The monomer–dimer gas on a three-dimensional net with coordination 3, 4, 5 and 6

The infinite net has sites A, B, C and D in each cell (r₁,r₂,r₃). The bonds are A–A(1,0,0), A–B, A–B(0,1,0), A–D, A–D(0,0,−1), B–B(1,0,0), B–C, C–C(1,0,0), C–D and their translates, where a bare letter means cell 0. Dimers cover bonds, no two sharing a site, with activity z = 1/4. Bound the pressure p = lim (ln Z)/N per site.

Bounds are rounded outwards (lower ones down, upper ones up). Gaps and percentages come from the printed numbers.

By Heilmann–Lieb the matching polynomial's roots are real, with squares x ≤ 4(6 − 1) = 20. So p is the mean of g(x) = ½ ln(1 + (1/4)x), whose derivatives alternate in sign. By Godsil, ⟨xᵏ⟩ counts closed walks of length 2k on the tree of self-avoiding paths.

From A, the paths of 1, 2, … steps number 6, 22, 82, 300, 1060, and the closed walks of 2, 4, … steps 6, 6² + 2×5 + 2×4 + 2×2 = 58, 6³ + 2×6×22 + 2×5² + 2×4² + 2×2² + 82 = 652, then 7904 and 100256.
From B, the paths of 1, 2, … steps number 5, 21, 78, 268, 974, and the closed walks of 2, 4, … steps 5, 5² + 2×5 + 2×4 + 3 = 46, 5³ + 2×5×21 + 2×5² + 2×4² + 3² + 78 = 504, then 6004 and 75174.
From C, the paths of 1, 2, … steps number 4, 12, 46, 178, 662, and the closed walks of 2, 4, … steps 4, 4² + 4 + 2×3 + 2 = 28, 4³ + 2×4×12 + 4² + 2×3² + 2² + 46 = 244, then 2434 and 26680.
From D, the paths of 1, 2, … steps number 3, 13, 50, 182, 678, and the closed walks of 2, 4, … steps 3, 3² + 2×5 + 3 = 22, 3³ + 2×3×13 + 2×5² + 3² + 50 = 214, then 2380 and 28578.
With four rings of 4 bonds per cell, the mean first departs from that on the tree of all non-reversing paths at k = 4: 9377/2 − 8×4/4 = 9361/2.

For k = 0, 1, …, the moments mₖ = ⟨xᵏ⟩ begin 1, 9/2, 77/2, 807/2, 9361/2, 57672, 1478501/2, 9740431. The means of (20 − x)xᵏ begin 31/2, 103/2, 733/2, 6779/2, 35938, 828379/2.

A Gauss, Radau or Lobatto rule replaces the spectrum by a few weighted nodes with the same moments up to order K, fixing none, one or both ends of x's range as nodes. The others are the roots of a polynomial that is orthogonal under the weight which vanishes at those ends. The rule integrates a Hermite interpolant of g, whose remainder has one sign, so rules with a node at 0 give lower bounds and the others upper bounds.
K = 1: Lobatto gives (31/40) g(0) + (9/40) g(20), so p ≥ 0.201.
   Gauss gives g(9/2), so p ≤ 0.377.
K = 2: Radau gives (73/154) g(0) + (81/154) g(77/9), so p ≥ 0.300.
   Radau gives (961/1034) g(103/31) + (73/1034) g(20) ≈ 0.2810 + 0.0632, so p ≤ 0.345.
K = 3: Lobatto gives 0.4132 g(0) + 0.5617 g(733/103) + 0.02513 g(20) ≈ 0 + 0.2871 + 0.0225, so p ≥ 0.309.
   Gauss, from the roots of 73x² − 921x + 1334, gives 0.6949 g(1.669) + 0.3051 g(10.95) ≈ 0.1212 + 0.2011, so p ≤ 0.323.
K = 4: Radau, from the roots of 667x² − 11055x + 34774, gives 0.30787 g(0) + 0.49798 g(4.220) + 0.19415 g(12.35) ≈ 0 + 0.1793 + 0.1367, so p ≥ 0.3160.
   Radau, from the roots of 6057x² − 67325x + 80474, gives 0.63735 g(1.3623) + 0.3534 g(9.753) + 0.009255 g(20) ≈ 0.09340 + 0.21822 + 0.00829, so p ≤ 0.3200.
K = 5: Lobatto, from the roots of 160948x² − 2434221x + 6730267, gives 0.28189 g(0) + 0.48138 g(3.642) + 0.23336 g(11.48) + 0.0033695 g(20) ≈ 0 + 0.1558 + 0.1579 + 0.0030, so p ≥ 0.3167.
   Gauss, from the roots of 42824x³ − 875169x² + 4319321x − 3022422, gives 0.5055 g(0.8354) + 0.3603 g(6.400) + 0.134213 g(13.2008) ≈ 0.04794 + 0.17214 + 0.09789, so p ≤ 0.3180.

Gaps are relative to the last row's midpoint, p ≈ 0.318, and some odd K are skipped.
K | p ≥ | p ≤ | gap/p
6 | 0.31736 | 0.31776 | 0.13%
7 | 0.31743 | 0.31757 | 0.044%
8 | 0.317495 | 0.317539 | 0.014%
10 | 0.3175099 | 0.3175149 | 0.0016%
12 | 0.31751161 | 0.31751221 | 0.00019%
13 | 0.31751171 | 0.31751193 | 6.9×10⁻⁵%
These rules and 13 exact moments took 4 s. The Mayer series begins 9/16 − 77/128 + 269/256 − 9361/4096 ≈ −1.274, with growing terms. Over a range of z, K = 8 gives:
z | p ≥ | p ≤
1/16 | 0.113849 | 0.113850
1/8 | 0.196350 | 0.196352
1/4 | 0.317495 | 0.317539
1/2 | 0.48007 | 0.48060
1 | 0.6813 | 0.6848
5/2 | 0.994 | 1.013

The covered share of the sites is ρ = ⟨zx/(1 + zx)⟩. Its derivatives in x alternate too, and the rules without the top node are Padé approximants. These are the first few.
ρ ≤ 9z/(2 + 9z) ≤ 0.5295
ρ ≥ 81z/(18 + 154z) ≥ 0.3584
ρ ≤ (657z + 2668z²)/(146 + 1842z + 2668z²) ≤ 0.4281
ρ ≥ (6003z + 48136z²)/(1334 + 22110z + 69548z²) ≥ 0.4023
ρ ≤ (385416z + 4579073z² + 6044844z³)/(85648 + 1750338z + 8638642z² + 6044844z³) ≤ 0.4121
K = 13 gives 0.4094685 ≤ ρ ≤ 0.4094713. The Bethe approximation, which ignores rings, gives p ≈ 0.317421, and that lies 0.029% of p below the lower bound.